A donor with mass ratio 2, m = 2, odd in z: a lower bound from the local energy, built term by term

An electron moves at distance r from a charge 1 fixed at the origin, and at distance ρ from the z axis. Its mass is 2 along z and 1 across, so throughout, the z terms of ∇² and of products of gradients are divided by 2. E is the lowest level with angular momentum 2 about the z axis that is odd in z. In the crystal's effective atomic units
  H = −∇²/2 + V, with V = −1/r.
A large variational calculation gives E ≈ −0.0385338 (computed), and the continuum for this symmetry starts at 0. The task is to prove a lower bound without a basis set.

The configurations are 0 ≤ ρ ≤ r. The lowest state is unique and has no nodes beyond those that its symmetry forces, so it is χ times a function of r and ρ, where χ = (x + iy)²z. As ∇²χ = 0, ∇²(χf) = χΔf, where Δf = ∇²f + 2∇χ·∇f/χ. Then
  |∇r|² = 1/2 + ρ²/(2r²), |∇ρ|² = 1, ∇r·∇ρ = ρ/r, Δr = 7/r − ρ²/(2r³), Δρ = 5/ρ.

The local energy of φ = χ exp(−S) is
  W = Hφ/φ = V + ΔS/2 − |∇S|²/2.
For any state ψ of this form, integration by parts gives ⟨ψ|H − W|ψ⟩ = ∫|∇ψ − ψ∇φ/φ|²/2 ≥ 0, so E ≥ inf W (Barta's inequality). Here S must be finite inside the region. It may have cusps, but no kink across a surface, which would add a delta function to W. W is concave in the coefficients of S, so optimizing them is a convex problem with one constraint for each configuration, and only a few constraints are active. Adding a multiple of f to S changes W at the rate Δf/2 − ∇S·∇f. It can raise the best bound by at most its coefficient times the sum of these rates, weighted by the active constraints' Lagrange multipliers. Limits are for ε → 0⁺. Where W diverges, the constraint is that its leading coefficient is not negative, and the rates are those of that coefficient. The rates use the printed coefficients. Multipliers and optimized values are only computed. The multipliers add up to 1, apart from those where W diverges, and negligible ones are left out. “Proved” means that W ≥ the bound, with its denominators cleared, was verified rigorously for all configurations by Bernstein subdivision. Proved bounds are rounded down, and the gaps and their percentages come from the bounds and E as printed.

Start with S = αr, for which
  W = (7α − 2)/(2r) − αρ²/(4r³) − α²/4 − α²ρ²/(4r²).
With α = 0.308, E ≥ −0.0475 is proved, which leaves a gap of 0.0090 to the computed E.
At the optimum, the active constraints are:
  (1) r = 10, ρ = 10 (perpendicular to the axis): W = −α²/2 + 13α/40 − 1/10, multiplier 0.95
  (2) r = 1/ε, ρ = 1/ε (far away, perpendicular to the axis): W → −α²/2, multiplier 0.05
Constraint (1) lies on r = ρ, where
  W = (13α − 4)/(4ρ) − α²/2.

Each new term comes from a scan of simple ones, with constants sized from the variational wave function. Every candidate in turn is added, with all the coefficients roughly optimized, and one is picked by how much of the gap it closes, with a penalty for a long Δf. The other candidates shown are sampled afterwards, favouring those that gain, but leaving out any that beat it or nearly tie. Pairs of the candidates shown are tried too, though some may be skipped. A pair is kept only if it looks clearly better than those tried that include the term picked and have no tiny coefficient. The search also tries dropping a term that it added earlier, or changing any constant in it. These tries are reported only when they are adopted.

Round 1. About 70 candidates are tried for a term βf, including these:
  f = ρ⁴/(5 + r)³, Δf = 32ρ²/(5 + r)³ − 45ρ⁴/(r(5 + r)⁴) + 3ρ⁶/(2r³(5 + r)⁴) + 6ρ⁶/(r²(5 + r)⁵) + 6ρ⁴/(5 + r)⁵.
  f = ρ²/(50 + r), Δf = 12/(50 + r) − 11ρ²/(r(50 + r)²) + ρ⁴/(2r³(50 + r)²) + ρ⁴/(r²(50 + r)³) + ρ²/(50 + r)³.
  f = rρ²/(100 + r²), Δf = 12r/(100 + r²) + 11ρ²/(r(100 + r²)) − ρ⁴/(2r³(100 + r²)) − 25rρ²/(100 + r²)² − 2ρ⁴/(r(100 + r²)²) + 4r³ρ²/(100 + r²)³ + 4rρ⁴/(100 + r²)³.
  f = r/(200 + ρ²), Δf = 7/(r(200 + ρ²)) − ρ²/(2r³(200 + ρ²)) − 12r/(200 + ρ²)² − 4ρ²/(r(200 + ρ²)²) + 8rρ²/(200 + ρ²)³. It makes ε²W → −β²/40500000 at r = 1/ε + 10, ρ = 10, so β = 0.
  f = ρ²/(5 + r), Δf = 12/(5 + r) − 11ρ²/(r(5 + r)²) + ρ⁴/(2r³(5 + r)²) + ρ⁴/(r²(5 + r)³) + ρ²/(5 + r)³.
The rates are left out, because not all their weighted sums are reliable.
With all the coefficients optimized again:
  f | best β | bound
  ρ⁴/(5 + r)³ | −0.099 | −0.0411
  ρ²/(50 + r) | −0.24 | −0.0441
  rρ²/(100 + r²) | −0.098 | −0.0441
  ρ²/(5 + r) | −0.084 | −0.0400
Keep ρ²/(5 + r), so that S = αr + βρ²/(5 + r).
With β = −0.084 and α = 0.366, E ≥ −0.04002 is proved, which leaves a gap of 0.0015.
At the optimum, the active constraints are:
  (1) r = 9.2, ρ = 9.2 (perpendicular to the axis): multiplier 0.58
  (2) r = 15, ρ = 0 (along the axis): W = −α²/4 + 7α/30 + 3β/10 − 1/15, multiplier 0.25
  (3) r = 1/ε, ρ = 1/ε (far away, perpendicular to the axis): W → −α²/2 − αβ − β²/2, multiplier 0.17
Constraint (2) lies on ρ = 0, where
  W = (7α − 2)/(2r) − α²/4 + 6β/(5 + r).

Round 2. About 70 candidates are tried for a term γf, including these:
  f = ρ⁴/r², Δf = 32ρ²/r² − 27ρ⁴/r⁴ + 4ρ⁶/r⁶. It makes ε²W → −2γ² at r = 1/ε, ρ = 1/ε, so γ = 0.
  f = ρ, Δf = 5/ρ. It makes εW → 5γ/2 at r = 10 + ε, ρ = ε, so γ ≥ 0.
  f = ln(200 + ρ²), Δf = 12/(200 + ρ²) − 4ρ²/(200 + ρ²)².
  f = ρ⁴/r³, Δf = 32ρ²/r³ − 39ρ⁴/r⁵ + 15ρ⁶/(2r⁷).
With all the coefficients optimized again:
  f | rates at (1), (2), (3) | weighted sum | best γ | bound
  ρ | −0.021, +∞, −0.28 | +∞ | 0.025 | −0.03927
  ln(200 + ρ²) | 0.000087, 0.03, 0 | 0.0076 | 0.50 | −0.03898
  ρ⁴/r³ | −0.27, 0, −0.28 | −0.20 | −0.0052 | −0.03896
Keep ρ⁴/r³, so that S = αr + βρ²/(5 + r) + γρ⁴/r³.
With γ = −0.0053, β = −0.0792 and α = 0.3637, E ≥ −0.03898 is proved, which leaves a gap of 0.00045.
At the optimum, the active constraints are:
  (1) r = 10.7, ρ = 8 (at 48° to the axis): multiplier 0.56
  (2) r = 9.2, ρ = 9.2 (perpendicular to the axis): multiplier 0.23
  (3) r = 1/ε, ρ = 1/ε (far away, perpendicular to the axis): W → −α²/2 − αβ − αγ − β²/2 − βγ − γ²/2, multiplier 0.21

Round 3. About 70 candidates are tried for a term δf, including these:
  f = r², Δf = 15. It makes ε²W → −δ² at r = 1/ε, ρ = 0, so δ = 0.
  f = ρ³/r, Δf = 21ρ/r − 12ρ³/r³ + 3ρ⁵/(2r⁵). It makes ε²W → −2δ² at r = 1/ε, ρ = 1/ε, so δ = 0.
  f = ρ², Δf = 12. It makes ε²W → −2δ² at r = 1/ε, ρ = 1/ε, so δ = 0.
  f = ln(200 + ρ²).
  f = ρ²/(500 + ρ²), Δf = 12/(500 + ρ²) − 20ρ²/(500 + ρ²)² + 8ρ⁴/(500 + ρ²)³.
  f = rρ²/(100 + r²).
With all the coefficients optimized again:
  f | rates at (1), (2), (3) | weighted sum | best δ | bound
  ln(200 + ρ²) | 0.0087, 0.00031, 0 | 0.0049 | 0.39 | −0.03876
  ρ²/(500 + ρ²) | 0.0037, 0.00015, 0 | 0.0021 | 0.78 | −0.03879
  rρ²/(100 + r²) | 0.123, 0.0181, −0.279 | 0.014 | 0.0075 | −0.03889
Keep ln(200 + ρ²), so that S = αr + βρ²/(5 + r) + γρ⁴/r³ + δ ln(200 + ρ²).
With δ = 0.4, γ = −0.003, β = −0.106 and α = 0.358, E ≥ −0.03877 is proved, which leaves a gap of 0.00024.
At the optimum, the active constraints are:
  (1) r = 13.7, ρ = 11.1 (at 54° to the axis): multiplier 0.76
  (2) r = 12, ρ = 12 (perpendicular to the axis): multiplier 0.22
  (3) r = 6, ρ = 6 (perpendicular to the axis): multiplier 0.02

Round 4. About 60 candidates are tried for a term ηf, including these:
  f = ln(30 + ρ), Δf = 5/(ρ(30 + ρ)) − 1/(30 + ρ)². It makes εW → η/12 at r = 10 + ε, ρ = ε, so η ≥ 0.
  f = r²/(200 + r²), Δf = 200(3000 + 11r² − 4ρ²)/(200 + r²)³.
  f = ρ⁶/r⁵, Δf = 60ρ⁴/r⁵ − 80ρ⁶/r⁷ + 35ρ⁸/(2r⁹).
  f = r²/(50 + r), Δf = 15/(50 + r) − 9r/(50 + r)² − 3ρ²/(2r(50 + r)²) + r²/(50 + r)³ + ρ²/(50 + r)³.
  f = ρ⁴/(r³(20 + r)), Δf = 32ρ²/(r³(20 + r)) − 39ρ⁴/(r⁵(20 + r)) + 15ρ⁶/(2r⁷(20 + r)) − 12ρ⁴/(r⁴(20 + r)²) + 7ρ⁶/(2r⁶(20 + r)²) + ρ⁴/(r³(20 + r)³) + ρ⁶/(r⁵(20 + r)³).
  f = rρ²/(20 + r), Δf = 12r/(20 + r) + 11ρ²/(r(20 + r)) − ρ⁴/(2r³(20 + r)) − ρ⁴/(2r²(20 + r)²) − 12ρ²/(20 + r)² + rρ²/(20 + r)³ + ρ⁴/(r(20 + r)³). It makes ε²W → −2η² at r = 1/ε, ρ = 1/ε, so η = 0.
With all the coefficients optimized again:
  f | rates at (1), (2), (3) | weighted sum | best η | bound
  ln(30 + ρ) | −0.00014, −0.0021, 0.0031 | −0.00051 | no gain (meaning under about 1% of what is left to gain)
  r²/(200 + r²) | −0.0011, −0.0018, 0.012 | −0.00099 | −0.13 | −0.038654
  ρ⁶/r⁵ | 0.126, −0.390, −0.500 | −0.00004 | no gain
  r²/(50 + r) | 0.0071, 0.0052, 0.065 | 0.0078 | 0.020 | −0.038634
  ρ⁴/(r³(20 + r)) | 0.0020, −0.0087, −0.013 | −0.00065 | −0.085 | −0.038726
Keep r²/(50 + r), so that S = αr + βρ²/(5 + r) + γρ⁴/r³ + δ ln(200 + ρ²) + ηr²/(50 + r).
With η = 0.02, δ = 0.25, γ = −0.0042, β = −0.0959 and α = 0.3543, E ≥ −0.038637 is proved, which leaves a gap of 0.00010.

In all, S = 0.3543r − 0.0959ρ²/(5 + r) − 0.0042ρ⁴/r³ + 0.25 ln(200 + ρ²) + 0.02r²/(50 + r)
gives E ≥ −0.038637. The gap is 1.2% of the first one, and 0.27% of the binding energy. Optimized, all the terms give −0.038634, and leaving out one that was added earlier would give:
  without ρ²/(5 + r): −0.03987
  without ρ⁴/r³: −0.03897
  without ln(200 + ρ²): −0.03888